Ground-state bootstrap of a ring of quartic oscillators with one diagonal

On the whole of ℝ⁴, with ħ = 1, H = ½(p_x² + p_y² + p_z² + p_w²) + V and
  V = (x² + y² + z² + w²) + (x⁴ + y⁴ + z⁴ + w⁴) + 3(xw + xy + xz + yz + zw).
Bound the ground energy E₀ on both sides.

Bounds, including derived ones, are rounded outwards (lower ones down, upper ones up). Widths and growth factors come from the printed numbers, and keep two significant digits.

Expanded, V = x⁴ + y⁴ + z⁴ + w⁴ + x² + 3xy + 3xz + 3xw + y² + 3yz + z² + 3zw + w². The ground state is invariant under (x, y, z, w) → (−x, −y, −z, −w), (y, w) → (w, y) and (x, z) → (z, x). The partial derivatives of V are
  V_x = 4x³ + 2x + 3y + 3z + 3w
  V_y = 4y³ + 3x + 2y + 3z
  V_z = 4z³ + 3x + 3y + 2z + 3w
  V_w = 4w³ + 3x + 3z + 2w
Stationarity, ⟨[H, O]⟩ = 0, gives
  O = xp_x: ⟨p_x²⟩ = 4⟨x⁴⟩ + 2⟨x²⟩ + 3⟨xy⟩ + 3⟨xz⟩ + 3⟨xw⟩
  O = yp_y: ⟨p_y²⟩ = 4⟨y⁴⟩ + 3⟨xy⟩ + 2⟨y²⟩ + 3⟨yz⟩
  O = xp_y − yp_x: −4⟨x³y⟩ + 4⟨xy³⟩ + 3⟨x²⟩ + 3⟨xz⟩ − 3⟨y²⟩ − 3⟨yz⟩ − 3⟨yw⟩ = 0
  O = xp_w − wp_x: −4⟨x³w⟩ + 4⟨xw³⟩ + 3⟨x²⟩ + 3⟨xz⟩ − 3⟨yw⟩ − 3⟨zw⟩ − 3⟨w²⟩ = 0
  O = yp_z − zp_y: −4⟨y³z⟩ + 4⟨yz³⟩ + 3⟨xy⟩ − 3⟨xz⟩ + 3⟨y²⟩ + 3⟨yw⟩ − 3⟨z²⟩ = 0
  O = zp_w − wp_z: −4⟨z³w⟩ + 4⟨zw³⟩ + 3⟨xz⟩ − 3⟨xw⟩ − 3⟨yw⟩ + 3⟨z²⟩ − 3⟨w²⟩ = 0
So E₀ = ⟨ε⟩, with ε = 3x⁴ + 3y⁴ + 3z⁴ + 3w⁴ + 2x² + 6xy + 6xz + 6xw + 2y² + 6yz + 2z² + 6zw + 2w².

Every state has ⟨O†O⟩ ≥ 0, and the ground state also has ⟨O†[H, O]⟩ ≥ 0, as O cannot lower its energy. For O = ∂_x + W, with a polynomial W, these are ⟨P⟩ ≥ 0 and ⟨N⟩ ≥ 0, where
  P = xV_x + W² − W_x, N = ½V_xx − 2WV_x + 0.5|∇W|², and likewise in the other variables.

From below:
  O = ∂_x + 1.7x + 0.8y + 0.5z + 0.8w: P₁ = 4x⁴ + 4.89x² + 5.72xy + 4.7xz + 5.72xw + 0.64y² + 0.8yz + 1.28yw + 0.25z² + 0.8zw + 0.64w² − 1.7
  O = ∂_y + 0.8x + 1.9y + 0.8z − 0.3w: P₂ = 4y⁴ + 0.64x² + 6.04xy + 1.28xz − 0.48xw + 5.61y² + 6.04yz − 1.14yw + 0.64z² − 0.48zw + 0.09w² − 1.9
  O = ∂_z + 0.5x + 0.8y + 1.7z + 0.8w: P₃ = 4z⁴ + 0.25x² + 0.8xy + 4.7xz + 0.8xw + 0.64y² + 5.72yz + 1.28yw + 4.89z² + 5.72zw + 0.64w² − 1.7
  O = ∂_w + 0.8x − 0.3y + 0.8z + 1.9w: P₄ = 4w⁴ + 0.64x² − 0.48xy + 1.28xz + 6.04xw + 0.09y² − 0.48yz − 1.14yw + 0.64z² + 6.04zw + 5.61w² − 1.9
  ε − 0.5P₁ − 0.5P₂ − 0.5P₃ − 0.5P₄ = x⁴ + y⁴ + z⁴ + w⁴ − 1.21x² − 0.04xy + 0.02xz − 0.04xw − 1.49y² − 0.04yz − 0.14yw − 1.21z² − 0.04zw − 1.49w² + 3.6
This is 1.5 plus a sum of squares, whose exact Gram matrix has size 11.
Hence E₀ ≥ 1.5.

From above:
  O = ∂_x + 3.2x + 0.2y + 0.2w: N₅ = −25.6x⁴ − 1.6x³y − 1.6x³w − 6.8x² − 20xy − 19.2xz − 20xw − 1.2y² − 1.2yz − 2.4yw − 1.2zw − 1.2w² + 6.16
  O = ∂_y + 0.2x + 2.9y + 0.2z − 0.2w: N₆ = −1.6xy³ − 23.2y⁴ − 1.6y³z + 1.6y³w − 1.2x² − 18.2xy − 2.4xz + 1.2xw − 5.6y² − 18.2yz + 0.8yw − 1.2z² + 1.2zw + 5.265
  O = ∂_z + 0.2y + 3.2z + 0.2w: N₇ = −1.6yz³ − 25.6z⁴ − 1.6z³w − 1.2xy − 19.2xz − 1.2xw − 1.2y² − 20yz − 2.4yw − 6.8z² − 20zw − 1.2w² + 6.16
  O = ∂_w + 0.2x − 0.2y + 0.2z + 2.9w: N₈ = −1.6xw³ + 1.6yw³ − 1.6zw³ − 23.2w⁴ − 1.2x² + 1.2xy − 2.4xz − 18.2xw + 1.2yz + 0.8yw − 1.2z² − 18.2zw − 5.6w² + 5.265
  −ε − 0.15N₅ − 0.17N₆ − 0.15N₇ − 0.17N₈ = 0.84x⁴ + 0.24x³y + 0.24x³w + 0.272xy³ + 0.272xw³ + 0.944y⁴ + 0.272y³z − 0.272y³w + 0.24yz³ − 0.272yw³ + 0.84z⁴ + 0.24z³w + 0.272zw³ + 0.944w⁴ − 0.572x² + 0.07xy + 0.576xz + 0.07xw − 0.688y² + 0.07yz + 0.448yw − 0.572z² + 0.07zw − 0.688w² − 3.6381
This is −4.56 plus a sum of squares, whose exact Gram matrix has size 11.
Hence E₀ ≤ 4.56.

Give weight 1 to x, y, z and w and weight 2 to each momentum. Both conditions, for all O up to a total weight, and stationarity, for products of two such O, form a semidefinite program in the moments. Its least and greatest ⟨H⟩ bound E₀, and its duals are checked exactly. The width between the bounds is relative to the zero-point energy, E₀ − min V ≈ 4.85.

constraints | free moments | lower | upper | width | seconds
⟨V⟩ with position moments only | 19 | −1.7292 | none | — | 0.03
weight 2, without ⟨O†[H, O]⟩ ≥ 0 | 18 | 1.76 | none | — | 0.05
weight 2 (19 operators) | 18 | 1.76 | 4.24 | 0.51 | 0.07
weight 3 (55 operators) | 56 | 3.101 | 3.33 | 0.047 | 0.4
weight 4 (140 operators) | 138 | 3.12033 | 3.1301 | 0.0020 | 5
weight 5 (316 operators) | 322 | 3.1206224 | 3.120665 | 8.8×10⁻⁶ | 94

Trial states give E₀ ≤ 3.70 (Hartree product) and E₀ ≤ 3.1206249 (15 oscillator states a variable). The bootstrap's upper bound passes the first at weight 3.

With constraints left out at weight 3, each bound's distance from the opposite end of the best interval, [3.1206224, 3.1206249], grows by the factor in brackets:

restriction | lower | upper
no O above weight 2 mixes variables | 3.062 (×3.0) | 3.40 (×1.3)
no O above weight 2 mixes three variables | 3.100 (×1.1) | 3.33 (×1.0)
⟨O†O⟩ only without momenta | 0.67 (×120) | 4.00 (×4.2)
⟨O†[H, O]⟩ ≥ 0 only to weight 2, stationarity kept | 1.76 (×69) | 4.24 (×5.3)
no O of weight 3 acts on x or z | 2.56 (×29) | 3.80 (×3.2)

The same constraints bound other means. The further columns are uncertified.

mean of | certified at weight 3 | a loose optimum at weight 2, without ⟨O†[H, O]⟩ ≥ 0 | Hartree product state
x² | [0.298, 0.378] | 0.63 | 0.26
y² | [0.29, 0.42] | 0.73 | 0.28
xy | [−0.20, −0.09] | −0.44 | −0.047
yw | [0.07, 0.22] | 0.50 | 0.060
x⁴ | [0.262, 0.343] | 0.39 | 0.19
p_x² | [1.03, 1.17] | 0.86 | 1.12

The covariance of x and y is in [−0.20, −0.09], so they are anticorrelated. The variance of y is at least 0.29, so the dipole sum rule makes its polarizability at least 4 × 0.29² ≥ 0.336. The harmonic approximation min V + ½Σω, with min V ≈ −1.729 and ω ≈ 2.30, 2.33, 3.33, 4.16, gives 4.331, which is provably too high.